The best shape of cluster for the attractive Hubbard model on the rectangular lattice at n = 1

Spin-½ electrons move on an infinite two-dimensional lattice. The bond vectors, in the lattice basis, are of two types:
  α (chains): (1,0), with t = 1
  β (between chains): (0,1), with t = 0.5
Each site has four bonds.

  H = −Σ_bonds t T_ij + Σ_sites (U/2) q_i²,

with T_ij = Σ_σ (c†_iσ c_jσ + h.c.) and q_i = n_i − 1. Here U = −6. There is n = 1 electron per site, and e is the ground-state energy per site.

Which of these clusters of six sites gives the highest lower bound on e? Sites are named by position, so 10 is the site at (1,0).
  (a) 00 01 02 03 04 10
  (b) 00 01 02 03 10 12
  (c) 01 02 03 10 11 21
  (d) 01 10 11 12 21 31
  (e) 00 01 02 03 10 11
  (f) 00 01 02 10 11 21
  (g) 01 10 11 20 21 31
  (h) 00 01 02 10 11 12
  (i) 00 01 10 11 20 21

Bounds are rounded outwards (lower ones down, upper ones up). Gaps come from the printed numbers.

Averaging a ground state over the lattice's symmetries keeps its energy and gives equivalent terms equal means. So if a cluster operator h has the same total coefficient, for each type of term, as one cell of H, then e = ⟨h⟩, which is at least the lowest level λ of h over all sectors of particle number and Sᶻ. Particle–hole symmetry makes a chemical potential unnecessary. A cluster's means refer to the lowest state of h, or to a mixture if there are several. A cell has one α bond and one β bond, so with the sites numbered as listed, equal weights are:
cluster | bonds | shape | weight of a bond (α, β) | of a site
(a) | α 16, β 12 23 34 45 | path | 1, 1/4 | 1/6
(b) | α 15 36, β 12 23 34 | tree | 1/2, 1/3 | 1/6
(c) | α 15 56, β 12 23 45 | tree | 1/2, 1/3 | 1/6
(d) | α 13 35 56, β 23 34 | tree | 1/3, 1/2 | 1/6
(e) | α 15 26, β 12 23 34 56 | 4-ring, two dangling sites | 1/2, 1/4 | 1/6
(f) | α 14 25 56, β 12 23 45 | 4-ring, two dangling sites | 1/3, 1/3 | 1/6
(g) | α 13 24 35 56, β 23 45 | 4-ring, two dangling sites | 1/4, 1/2 | 1/6
(h) | α 14 25 36, β 12 23 45 56 | two 4-rings | 1/3, 1/4 | 1/6
(i) | α 13 24 35 46, β 12 34 56 | two 4-rings | 1/4, 1/3 | 1/6

Upper bounds come from trial states. Uncorrelated sites, filled at random so as to minimize just the on-site terms, have energy −3. A BCS state (on-site pair amplitudes up to 0.44) gives e ≤ −3.3915. Separate strips holding 5/6 of the bonds, in matrix-product states of bond dimension 120, give e ≤ −3.4447. A gap is the distance from a lower bound to −3.4447, relative to the energy −3 + 3.4447 = 0.4447 gained over the uncorrelated sites.

N lists the particle numbers in one optimal mixture, with uncertified probabilities.
cluster | equal weights | optimized weights | gap | N | seconds
(a) | −4.7113 | −4.1647 | 162% | 4 (0.38), 5 (0.04), 6 (0.14), 7 (0.05), 8 (0.38), others (0.01) | 0.4
(b) | −4.3138 | −4.0802 | 143% | 4 (0.38), 5 (0.05), 6 (0.13), 7 (0.06), 8 (0.38) | 0.6
(c) | −4.0753 | −3.7629 | 72% | 4 (0.345), 5 (0.050), 6 (0.209), 7 (0.051), 8 (0.345) | 0.4
(d) | −3.9386 | −3.6429 | 45% | 4 (0.497), 6 (0.006), 8 (0.497) | 0.3
(e) | −4.3123 | −4.0203 | 129% | 4 (0.265), 5 (0.192), 6 (0.087), 7 (0.192), 8 (0.264) | 0.3
(f) | −3.9463 | −3.7046 | 58% | 5 (0.06), 6 (0.88), 7 (0.06) | 0.4
(g) | −3.8275 | −3.6712 | 51% | 6 | 0.2
(h) | −4.0158 | −4.0122 | 128% | 6 | 0.2
(i) | −3.7559 | −3.6705 | 51% | 6 | 0.2

Cluster (d) is best after optimization, while with equal weights (i) is best. More bonds do not settle it: (h) has 7, against 5 in (d). Reweighting helps (a) most, by 0.5466.

The weights of (a) round to
  h = −T_16 − 0.5 T_12 − 2.22 q_1² + 0.02 q_2² − 0.8 q_6².
With 0, 1, 2, … electrons the lowest levels are about −3.00, −3.20, −4.165, −4.165, −4.165, −4.165, −4.165, −4.165, −4.165, −4.165, −4.165, −3.20, −3.00. The proved minimum gives e ≥ −4.1653. A separate certificate, not shown, has less rounded coefficients, and its own minimum over all particle numbers gives −4.1647.

The weights of (i) round to
  h = −(T_13 + T_24 + T_35 + T_46)/4 − 0.13(T_12 + T_56)/2 − 0.37 T_34 − 0.66(q_1² + q_2² + q_5² + q_6²)/4 − 2.34(q_3² + q_4²)/2.
The levels are about −3.00, −3.05, −3.46, −3.40, −3.61, −3.55, −3.671, −3.55, −3.61, −3.40, −3.46, −3.05, −3.00. The proved minimum gives e ≥ −3.6706. A separate certificate with less rounded coefficients gives −3.6705.

For (d), h is the sum over rows of the coefficient times the average of the operators.
operators | equal share | mean at equal shares (uncertified) | optimized coefficient, rounded
T_ij on α bonds, total −1:
  T_13 | 1/3 | 1.17 | −0.44
  T_35 | 1/3 | 0.69 | −0.5
  T_56 | 1/3 | 1.50 | −0.06
q_i², total −3:
  q_1² | 1/6 | 0.83 | −0.14
  q_2², q_4² | 1/3 | 0.92 | −0.01
  q_3² | 1/6 | 0.70 | −2.35
  q_5² | 1/6 | 0.75 | −0.5
  q_6² | 1/6 | 0.80 | 0
The terms that leave no choice add −0.5(T_23 + T_34)/2.
The levels are about −3.00, −3.10, −3.614, −3.624, −3.643, −3.639, −3.643, −3.639, −3.643, −3.624, −3.614, −3.10, −3.00. The proved minimum gives e ≥ −3.6429. Equal weights let ⟨T_56⟩ exceed ⟨T_35⟩ by 0.81, and the optimum brings both to about 0.89.

The gap 0.1982 of (d) splits among the terms of H by the difference of their uncertified means:
term | coefficient per site | mean in the bound | in the best trial state | part of the gap
T_ij on α bonds | −1 | 0.89459 | 0.73338 | 0.161
T_ij on β bonds | −0.5 | 0.54935 | 0.14291 | 0.203
q_i² | −3 | 0.82452 | 0.87997 | −0.166

Two shapes can share H, each adding its own λ. Pairing (d) with (a), (b), (c), (e), (f), (g), (h) or (i) gains nothing at this precision.

Result: −3.6429 ≤ e ≤ −3.4447, a gap of 45%. The lower bound comes from cluster (d), as worked above. The best mean-field energy found, −3.3915, is too high by 0.0532 to 0.2514.

With U tripled, the optimized bounds become (a) −9.4792, (b) −9.4494, (c) −9.2582, (d) −9.2101, (e) −9.4412, (f) −9.2441, (g) −9.2340, (h) −9.4364 and (i) −9.2333, so the lead is unchanged.